A lower bound worked in full for SnBr₂ with Sn–Br1 at 4.3 Å, (4e, 4o)

The model geometry is C2v, with these bond lengths in Å: each Sn–Br 2.54. Angle: Br1–Sn–Br2 100°. From there Sn–Br1 is set to 4.3 Å, the pieces moving rigidly. H is the Coulomb Hamiltonian of 4 electrons in the 4 natural orbitals of a ¹A′ CASSCF/def2-SVP (core potential on Sn) solution, with 44 inner orbitals (31 a′, 13 a″) kept full.

Orbitals (Cs labels; main atomic weights):
1 (a′): Sn 5s
2 (a′): σ(Sn–Br1); Br1 4p 62%, Sn 5p 37%
3 (a′): σ*(Sn–Br1); Sn 5p 59%, Br1 4p 37%
4 (a″): Sn 5pπ

With E_pq = Σ_σ a†_pσ a_qσ, and leaving out the constant energy of the nuclei and inner orbitals, H = Σ h_pq E_pq + ½ Σ (pq|rs)(E_pq E_rs − δ_qr E_ps). The integrals below, rounded to whole millihartrees (mEh), define this finite model, whose lower bounds say nothing about the continuum. Those not related to them by permutation symmetry are zero.
h₁₁ = −1270, h₂₂ = −945, h₃₃ = −918, h₄₄ = −967, h₁₂ = 3, h₁₃ = 29, h₂₃ = −29
(11|11) = 374, (22|22) = 285, (33|33) = 257, (44|44) = 386, (11|22) = 196, (11|33) = 241, (11|44) = 365, (22|33) = 258, (22|44) = 186, (33|44) = 229
(12|12) = 25, (13|13) = 38, (14|14) = 89, (23|23) = 117, (24|24) = 7, (34|34) = 12
(11|12) = 15, (11|13) = −7, (11|23) = 86, (12|13) = 28, (12|22) = −16, (12|23) = 18, (12|33) = −9, (12|44) = 19, (13|22) = −6, (13|23) = −1, (13|33) = −9, (13|44) = −1, (14|24) = 10, (14|34) = 2, (22|23) = −68, (23|33) = −18, (23|44) = 82, (24|34) = 9

Enclose its lowest singlet energy E by a trial state and a certificate short enough to check.

Energy bounds are rounded outwards (lower ones down, upper ones up), and floors on eigenvalues and the certificate's constant are rounded down. Gaps come from the printed energies.

The determinant Φ with occupations |2200⟩ has E₀ = 2h₁₁ + 2h₂₂ + (11|11) + (22|22) + 4(11|22) − 2(12|12) = −3037. These orthogonal functions have its spin:
E₃₂²Φ/2, with coupling to Φ (23|23) = 117, lies −2h₂₂ + 2h₃₃ − (22|22) + (33|33) − 4(11|22) + 4(11|33) + 2(12|12) − 2(13|13) = 180 above it
E₄₁²Φ/2, with coupling to Φ (14|14) = 89, lies −2h₁₁ + 2h₄₄ − (11|11) + (44|44) − 4(11|22) + 4(22|44) + 2(12|12) − 2(24|24) = 614 above it
E₃₁²E₄₂²Φ/4, with coupling to Φ 0
On Φ and these, H − E₀ has the lower triangle [0; 117, 180; 89, 0, 614; 0, 89, 117, 802]. The coefficients 1, −0.49, −0.14, 0.07 give E ≤ −3037 − 88.7964/1.2646 ≤ −3107.21. Full CI, which is numerically exact, gives E ≤ −3108.382, so the correlation energy E₀ − E is 71.382 mEh.

On 4 electrons, H is a sum over pairs of K = (h + h′)/3 + v, where h and h′ act on the pair's two electrons and v is their repulsion. A singlet has on average 3 singlet and 3 triplet pairs. Each costs at least K's lowest eigenvalue for its spin (the D condition). The normalized pair 11 has 2×(−1270)/3 + 374 = −472.7, and 12 has (−1270 − 945)/3 + 196 ± 25. Here are K's blocks, as rounded lower triangles, each with a floor on its eigenvalues that was proved by exact elimination.
Singlet 11, 12, 13, 22, 23, 33, 44: [−472.7; 22.6, −517.3; 3.8, 104.3, −450.3; 25.0, −21.2, 25.5, −345.0; 39.6, 21.7, −9.0, −109.8, −246.0; 38.0, −1.4, 0.9, 117.0, −39.1, −355.0; 89.0, 14.1, 2.8, 7.0, 12.7, 12.0, −258.7] ≥ −600.9
Singlet 14, 24, 34: [−291.7; 30.0, −444.3; 10.7, 81.3, −387.3] ≥ −503.7
Triplet 12, 13, 23: [−567.3; 48.3, −526.3; 14.3, −7.0, −480.0] ≥ −601.4
Triplet 14, 24, 34: [−469.7; 10.0, −458.3; 6.7, 63.3, −411.3] ≥ −503.0
So E ≥ −3×600.9 − 3×601.4 = −3606.9, a gap of 698% of the correlation energy.

Holes give the Q condition. The full shell has the Fock elements F₁₁ = −1270 + 374 + 2×196 − 25 + 2×241 − 38 + 2×365 − 89 = 556, F₂₂ = −945 + 285 + 2×196 − 25 + 2×258 − 117 + 2×186 − 7 = 471, F₃₃ = −918 + 257 + 2×241 − 38 + 2×258 − 117 + 2×229 − 12 = 628, F₄₄ = −967 + 386 + 2×365 − 89 + 2×186 − 7 + 2×229 − 12 = 871, F₁₂ = 13, F₁₃ = −21 and F₂₃ = 184, and the energy tr(h + F) = −1574. Its 4 holes have −F for h and the same repulsion, and form 3 singlet and 3 triplet pairs.
Singlet 11, 12, 13, 22, 23, 33, 44: [3.3; 15.1, −121.3; 0, 52.7, −115.7; 25.0, −28.8, 25.5, −29.0; 39.6, 19.0, −14.3, −182.9, 8.7; 38.0, −1.4, −2.8, 117.0, −112.2, −161.7; 89.0, 14.1, 2.8, 7.0, 12.7, 12.0, −194.7] ≥ −239.1
Singlet 14, 24, 34: [−21.7; 24.7, −254.3; 8.0, 29.7, −258.7] ≥ −286.8
Triplet 12, 13, 23: [−171.3; −3.3, −191.7; 17.0, −12.3, −225.3] ≥ −233.2
Triplet 14, 24, 34: [−199.7; 4.7, −268.3; 4.0, 11.7, −282.7] ≥ −289.3
So E ≥ −1574 − 3×286.8 − 3×289.3 = −3302.3, a gap of 272%.

Subtracting squares first does better. Let γ_pq = ⟨E_pq⟩ and Γ_pq,rs = Σ_στ ⟨a†_pσ a†_qτ a_sτ a_rσ⟩ = Γ_qp,sr = Γ_rs,pq in a real state, so that ⟨H⟩ = Σ h_pq γ_pq + ½ Σ (pr|qs) Γ_pq,rs. ‖B‖² is ⟨B†B⟩ summed over any spin components, P†_pq = a†_p↑a†_q↓ + a†_q↑a†_p↓ (one term if p = q), and σ_pq = a†_p σ a_q with Pauli's matrices.
s₁ = ‖P†₂₂ − 0.74P†₂₃ + 0.48P†₃₃‖² = 2.3256 − 1.5476γ₂₂ − 0.778γ₃₃ + 2.1904γ₂₃ + 0.5Γ₂₂,₂₂ + 0.5476Γ₂₃,₂₃ + 0.5476Γ₂₃,₃₂ + 0.1152Γ₃₃,₃₃ − 1.48Γ₂₂,₂₃ + 0.48Γ₂₂,₃₃ − 0.7104Γ₂₃,₃₃
s₂ = ‖P†₁₃ + 0.82P†₁₂‖² = 3.3448 − 1.6724γ₁₁ − 0.6724γ₂₂ − γ₃₃ − 1.64γ₂₃ + 0.6724Γ₁₂,₁₂ + 0.6724Γ₁₂,₂₁ + Γ₁₃,₁₃ + Γ₁₃,₃₁ + 1.64Γ₁₂,₁₃ + 1.64Γ₁₂,₃₁
s₃ = ‖P†₁₄ + 0.11P†₂₄‖² = 2.0242 − γ₁₁ − 0.0121γ₂₂ − 1.0121γ₄₄ − 0.22γ₁₂ + Γ₁₄,₁₄ + Γ₁₄,₄₁ + 0.0121Γ₂₄,₂₄ + 0.0121Γ₂₄,₄₂ + 0.22Γ₁₄,₂₄ + 0.22Γ₁₄,₄₂
s₄ = ‖P†₁₁ + 0.59P†₂₃ + 0.35P†₁₂ + 0.24P†₄₄‖² = 1.9988 − 1.1225γ₁₁ − 0.4706γ₂₂ − 0.3481γ₃₃ − 0.0576γ₄₄ − 0.7γ₁₂ − 0.413γ₁₃ + 0.5Γ₁₁,₁₁ + 0.1225Γ₁₂,₁₂ + 0.1225Γ₁₂,₂₁ + 0.3481Γ₂₃,₂₃ + 0.3481Γ₂₃,₃₂ + 0.0288Γ₄₄,₄₄ + 0.7Γ₁₁,₁₂ + 1.18Γ₁₁,₂₃ + 0.24Γ₁₁,₄₄ + 0.413Γ₁₂,₂₃ + 0.413Γ₁₂,₃₂ + 0.168Γ₁₂,₄₄ + 0.2832Γ₂₃,₄₄
s₅ = ‖σ₁₁ − 0.14σ₁₃ − 0.07σ₂₁‖² = 3.0147γ₁₁ + 0.0588γ₃₃ − 0.84γ₁₃ − 3Γ₁₁,₁₁ − 0.0098Γ₁₂,₁₂ − 0.0049Γ₁₂,₂₁ − 0.0392Γ₁₃,₁₃ − 0.0196Γ₁₃,₃₁ + 0.42Γ₁₁,₁₂ + 0.84Γ₁₁,₁₃ − 0.0588Γ₁₁,₂₃
s₆ = ‖P†₁₁ + 0.22P†₄₄ + 0.1P†₃₃‖² = 1.0584 − γ₁₁ − 0.01γ₃₃ − 0.0484γ₄₄ + 0.5Γ₁₁,₁₁ + 0.005Γ₃₃,₃₃ + 0.0242Γ₄₄,₄₄ + 0.1Γ₁₁,₃₃ + 0.22Γ₁₁,₄₄ + 0.022Γ₃₃,₄₄
s₇ = ‖P†₁₁ + 0.97P†₂₂ + 0.53P†₃₃‖² = 2.2218 − γ₁₁ − 0.9409γ₂₂ − 0.2809γ₃₃ + 0.5Γ₁₁,₁₁ + 0.47045Γ₂₂,₂₂ + 0.14045Γ₃₃,₃₃ + 0.97Γ₁₁,₂₂ + 0.53Γ₁₁,₃₃ + 0.5141Γ₂₂,₃₃
s₈ = ‖P†₂₂ + 0.97P†₁₃ + 0.55P†₃₃‖² = 3.1843 − 0.9409γ₁₁ − γ₂₂ − 1.2434γ₃₃ − 1.067γ₁₃ + 0.9409Γ₁₃,₁₃ + 0.9409Γ₁₃,₃₁ + 0.5Γ₂₂,₂₂ + 0.15125Γ₃₃,₃₃ + 1.94Γ₁₃,₂₂ + 1.067Γ₁₃,₃₃ + 0.55Γ₂₂,₃₃
s₉ = ‖σ₁₃ − 0.28σ₂₂ − 0.04σ₁₂‖² = 0.24γ₂₂ + 3γ₃₃ − 0.24γ₂₃ − 0.0032Γ₁₂,₁₂ − 0.0016Γ₁₂,₂₁ − 2Γ₁₃,₁₃ − Γ₁₃,₃₁ − 0.2352Γ₂₂,₂₂ + 0.16Γ₁₂,₁₃ − 0.0672Γ₁₂,₂₂ + 1.12Γ₁₂,₂₃ + 0.08Γ₁₂,₃₁ + 0.56Γ₁₂,₃₂
s₁₀ = ‖σ₁₂ + 0.39σ₂₂ + 0.15σ₁₃‖² = 3.4563γ₂₂ + 0.0675γ₃₃ + 0.9γ₂₃ − 2Γ₁₂,₁₂ − Γ₁₂,₂₁ − 0.045Γ₁₃,₁₃ − 0.0225Γ₁₃,₃₁ − 0.4563Γ₂₂,₂₂ − 0.6Γ₁₂,₁₃ − 2.34Γ₁₂,₂₂ − 0.234Γ₁₂,₂₃ − 0.3Γ₁₂,₃₁ − 0.117Γ₁₂,₃₂

In ⟨H⟩ − 158s₁ − 34.4s₂ − 95s₃ − 50s₄ − 32s₅ − 225.2s₆ − 23s₇ − 17s₈ − 12s₉ − 4s₁₀, these coefficients change:
constant: −2.3256×158 − 3.3448×34.4 − 2.0242×95 − 1.9988×50 − 1.0584×225.2 − 2.2218×23 − 3.1843×17 ≥ −1118.34
γ₁₁: −1270 + 1.6724×34.4 + 95 + 1.1225×50 − 3.0147×32 + 225.2 + 23 + 0.9409×17 ≈ −893.62
γ₂₂: −945 + 1.5476×158 + 0.6724×34.4 + 0.0121×95 + 0.4706×50 + 0.9409×23 + 17 − 0.24×12 − 3.4563×4 ≈ −630.73
γ₃₃: −918 + 0.778×158 + 34.4 + 0.3481×50 − 0.0588×32 + 0.01×225.2 + 0.2809×23 + 1.2434×17 − 3×12 − 0.0675×4 ≈ −751.57
γ₄₄: −967 + 1.0121×95 + 0.0576×50 + 0.0484×225.2 ≈ −857.07
γ₁₂: 6 + 0.22×95 + 0.7×50 = 61.9
γ₁₃: 58 + 0.413×50 + 0.84×32 + 1.067×17 ≈ 123.67
γ₂₃: −58 − 2.1904×158 + 1.64×34.4 + 0.24×12 − 0.9×4 ≈ −348.39
Γ₁₁,₁₁: 187 − 0.5×50 + 3×32 − 0.5×225.2 − 0.5×23 = 133.9
Γ₁₂,₁₂: 196 − 0.6724×34.4 − 0.1225×50 + 0.0098×32 + 0.0032×12 + 2×4 ≈ 175.1
Γ₁₂,₂₁: 25 − 0.6724×34.4 − 0.1225×50 + 0.0049×32 + 0.0016×12 + 4 ≈ −0.08
Γ₁₃,₁₃: 241 − 34.4 + 0.0392×32 − 0.9409×17 + 2×12 + 0.045×4 ≈ 216.04
Γ₁₃,₃₁: 38 − 34.4 + 0.0196×32 − 0.9409×17 + 12 + 0.0225×4 ≈ 0.32
Γ₁₄,₁₄: 365 − 95 = 270
Γ₁₄,₄₁: 89 − 95 = −6
Γ₂₂,₂₂: 142.5 − 0.5×158 − 0.47045×23 − 0.5×17 + 0.2352×12 + 0.4563×4 ≈ 48.83
Γ₂₃,₂₃: 258 − 0.5476×158 − 0.3481×50 ≈ 154.07
Γ₂₃,₃₂: 117 − 0.5476×158 − 0.3481×50 ≈ 13.07
Γ₂₄,₂₄: 186 − 0.0121×95 ≈ 184.85
Γ₂₄,₄₂: 7 − 0.0121×95 ≈ 5.85
Γ₃₃,₃₃: 128.5 − 0.1152×158 − 0.005×225.2 − 0.14045×23 − 0.15125×17 ≈ 103.37
Γ₄₄,₄₄: 193 − 0.0288×50 − 0.0242×225.2 ≈ 186.11
Γ₁₁,₁₂: 30 − 0.7×50 − 0.42×32 = −18.44
Γ₁₁,₁₃: −14 − 0.84×32 = −40.88
Γ₁₁,₂₂: 25 − 0.97×23 = 2.69
Γ₁₁,₂₃: 56 − 1.18×50 + 0.0588×32 ≈ −1.12
Γ₁₁,₃₃: 38 − 0.1×225.2 − 0.53×23 = 3.29
Γ₁₁,₄₄: 89 − 0.24×50 − 0.22×225.2 ≈ 27.46
Γ₁₂,₁₃: 172 − 1.64×34.4 − 0.16×12 + 0.6×4 ≈ 116.06
Γ₁₂,₂₂: −32 + 0.0672×12 + 2.34×4 ≈ −21.83
Γ₁₂,₂₃: 36 − 0.413×50 − 1.12×12 + 0.234×4 ≈ 2.85
Γ₁₂,₃₁: 56 − 1.64×34.4 − 0.08×12 + 0.3×4 ≈ −0.18
Γ₁₂,₃₂: −12 − 0.413×50 − 0.56×12 + 0.117×4 ≈ −38.9
Γ₁₂,₄₄: 20 − 0.168×50 = 11.6
Γ₁₃,₂₂: 36 − 1.94×17 = 3.02
Γ₁₃,₃₃: −18 − 1.067×17 ≈ −36.14
Γ₁₄,₂₄: 38 − 0.22×95 = 17.1
Γ₁₄,₄₂: 20 − 0.22×95 = −0.9
Γ₂₂,₂₃: −136 + 1.48×158 = 97.84
Γ₂₂,₃₃: 117 − 0.48×158 − 0.5141×23 − 0.55×17 ≈ 19.99
Γ₂₃,₃₃: −36 + 0.7104×158 ≈ 76.24
Γ₂₃,₄₄: 18 − 0.2832×50 = 3.84
Γ₃₃,₄₄: 12 − 0.022×225.2 ≈ 7.05
Sharing each, unrounded, among its equal moments gives new integrals, and a new K.
Singlet 11, 12, 13, 22, 23, 33, 44: [−327.95; 1.55, −333.10; 0.24, −0.12, −332.04; 2.69, −0.85, 2.14, −322.83; −0.79, 2.58, 0.32, −12.93, −293.62; 3.29, −1.41, 3.59, 19.99, −28.20, −294.31; 27.46, 8.20, 2.83, 7.00, 2.72, 7.05, −199.16] ≥ −334.01
Singlet 14, 24, 34: [−319.56; 18.42, −305.23; 21.61, 32.94, −295.21] ≥ −333.55
Triplet 12, 13, 23: [−332.94; 0.06, −332.68; 0.26, 2.32, −319.77] ≥ −333.09
Triplet 14, 24, 34: [−307.56; 19.32, −316.93; 17.61, 14.94, −319.21] ≥ −333.08
So E ≥ −1118.34 − 3×334.01 − 3×333.09 = −3119.64, a gap of 16%, and with the short trial state −3119.64 ≤ E ≤ −3107.21.

What each square buys, with the weights optimized afresh each time:
square | E ≥ with those up to it | E ≥ with all but it
s₁ | −3385 | −3365
s₂ | −3337 | −3171.3
s₃ | −3294.3 | −3168.3
s₄ | −3235.4 | −3158.9
s₅ | −3219.3 | −3231.1
s₆ | −3175.4 | −3188.3
s₇ | −3154.9 | −3152.2
s₈ | −3145.2 | −3137.8
s₉ | −3132.1 | −3144.8
s₁₀ | −3118.4 | −3132.1

A semidefinite program over all squares of aa, a†a† and a†a (DQG) certifies −3108.895 (a gap of 0.72%, in 0.02 s). Adding T1 and T2′, the sums of two squares of cubic operators whose three-electron terms cancel, gives −3108.383 (exact but for rounding).